90 bosons on Haldane's sphere at 2l = 16 with gate-screened repulsion

N = 90 bosons share the 17 orbitals of one Landau level on a sphere, a finite shell with l = 8. That is the value 2l = (1/5) N − 2 of the Read–Rezayi ν = 5 state. With n_m the number of pairs of angular momentum 2l − m (m even), and Haldane's pseudopotentials V_m as coefficients,
H = 0.5486 n₀ + 0.0778 n₂ + 0.0361 n₄ + 0.023 n₆ + 0.0171 n₈ + 0.014 n₁₀ + 0.0123 n₁₂ + 0.0114 n₁₄ + 0.011 n₁₆.
These are the rounded values for 1/r − 1/√(r² + 4) (in units of e²/εℓ) in the n = 0 Landau level, with r the chord in magnetic lengths ℓ and radius √8. There is no neutralizing background. Bound the ground-state energy E.

Bounds are rounded outwards (lower ones down, upper ones up), and the certificate's constant down. Gaps come from the printed numbers, and the shares of the excess are rounded to sum to 100%.

The 9 numbers n_m ≥ 0 sum to 4005. Spread evenly over the pair states they give 586.27, the mean energy of all 3.7×10¹⁸ states. The occupations 10 0 0 0 29 0 0 0 0 0 32 0 0 0 0 19 0 of the L_z orbitals give E ≤ 428.55. An unrestricted condensate (0.1 s) gives E ≤ 432.94. Gaps to the best upper bound are given as shares of the 157.72 gained below that mean.

Minimizing ⟨H⟩ over mean n_m, under conditions that every state obeys, bounds E from below. The rank-k density multipole has the square G_k = 90 + 2 Σ R_k(m) n_m ≥ 0, where the 6j symbol in R_k(m) = 17(−1)^m{8 8 16−m; 8 8 k} makes it a polynomial in x = (16 − m)(17 − m)/144 − 1: R₁ = x, R₂ = (144 x² + x − 48)/95.
With G₁ alone, the minimum 129.04 has n₄ ≈ 2819.35 and n₆ ≈ 1185.65, where R₁ ≈ 0.083, −0.236 and G₁ = 0. Dually, with rounded multipliers, every V_m ≥ 0.0326 + 0.0410 R₁, and Σ R_k n_m ≥ −45, so E ≥ 4005·0.0326 − 45·0.0410 ≥ 128.71.
With G₁ and G₂ alone, the minimum 191.98 has n₂ ≈ 1701.71, n₄ ≈ 1364.62 and n₁₆ ≈ 938.67, where R₂ ≈ −0.182, −0.494, 1.000 and G₁ = G₂ = 0. Dually, again with rounded multipliers, every V_m ≥ 0.0492 + 0.0781 R₁ + 0.0398 R₂, so E ≥ 4005·0.0492 − 45·0.1179 ≥ 191.74.
With G₁, …, G₃ alone, the minimum 333.68 has n₀ ≈ 298.98, n₂ ≈ 1794.57, n₈ ≈ 1059.18 and n₁₀ ≈ 852.26, where R₃ ≈ 0.491, −0.461, 0.447, 0.189 and G₁ = G₂ = G₃ = 0.
With G₁, …, G₄ alone, the minimum 390.94 has n₀ ≈ 445.45, n₂ ≈ 1374.37, n₆ ≈ 750.21, n₈ ≈ 1082.45 and n₁₆ ≈ 352.52, where R₄ ≈ 0.304, −0.285, 0.212, −0.277, 1.000 and G₁ = G₂ = G₃ = G₄ = 0.
Each row gives the bound, and the multipole that its minimum violates most, both from unrounded n_m.
conditions | E ≥ | gap | worst multipole | time
G_k, k ≤ 1 | 129.04 | 190% | G₂ = −3698 | <1 ms
G_k, k ≤ 2 | 191.98 | 150% | G₃ = −3750 | <1 ms
G_k, k ≤ 3 | 333.68 | 60% | G₄ = −2059 | <1 ms
G_k, k ≤ 4 | 390.94 | 24% | G₅ = −1023 | 2 ms
G_k, k ≤ 5 | 399.93 | 18% | G₉ = −200 | 2 ms
G_k, k ≤ 6 | 399.93 | 18% | G₉ = −200 | 3 ms
G_k, k ≤ 8 | 399.93 | 18% | G₉ = −200 | 3 ms
G_k, k ≤ 10 | 400.34 | 18% | all ≥ 0 | 4 ms
Onsager's choice, subtracting the potential's own multipole expansion, gives 379.85 (gap 31%).

A rounded certificate for the full linear program subtracts
0.1069 G₁ + 0.1041 G₂ + 0.0768 G₃ + 0.0396 G₄ + 0.0155 G₅ + 0.002 G₉
from H, leaving the constant −31.041000 and pair energies ≥ 0.107652. So E ≥ 4005·0.107652 − 31.041000 ≥ 400.10. The best trial state's excess of 28.45 over that sits, by unrounded values, in G₂ (26%), G₁ (22%), G₃ (21%), G₄ (13%), G₅ (10%) and n₁₄ (4%), with the other 4% in smaller terms. The unrounded certificate, which isn't printed, proves the stronger 400.34.

In all, 400.34 ≤ E ≤ 428.55, with the lower bound from the unrounded certificate.

The mean n_m at each optimum, and the structure factor from all the unrounded n_m (uncertified):
m | x | spread evenly | linear program | best trial
0 | 0.89 | 863.82 | 471.37 | 535.18
2 | 0.46 | 759.12 | 1262.86 | 1106.29
4 | 0.08 | 654.41 | 46.42 | 365.85
6 | −0.24 | 549.71 | 1218.54 | 807.39
8 | −0.50 | 445.00 | 292.18 | 438.46
10 | −0.71 | 340.29 | 10.72 | 309.08
12 | −0.86 | 235.59 | 702.91 | 255.31
14 | −0.96 | 130.88 | 0 | 187.43
16 | −1.00 | 26.18 | 0 | 0
G_k/90 for k = 1, …, 12, linear program: 0, 0, 0, 0, 0, 4.53, 26.12, 5.06, 0, 3.58, 0.87, 15.85.
Best trial: 0.67, 0.79, 0.85, 1.02, 1.98, 8.46, 13.41, 7.37, 4.61, 2.59, 6.99, 6.43.

Adding ⟨H⟩ ≤ 428.55 and extremizing each quantity proves that every ground state has 471.37 ≤ ⟨n₀⟩ ≤ 553.08, 768.67 ≤ ⟨n₂⟩ ≤ 1321.39, ⟨G₇⟩ ≤ 2400.31 and G₁ ≤ 263.9. As L(L + 1) = 72 G₁, its angular momentum is L ≤ 137, out of a possible 720.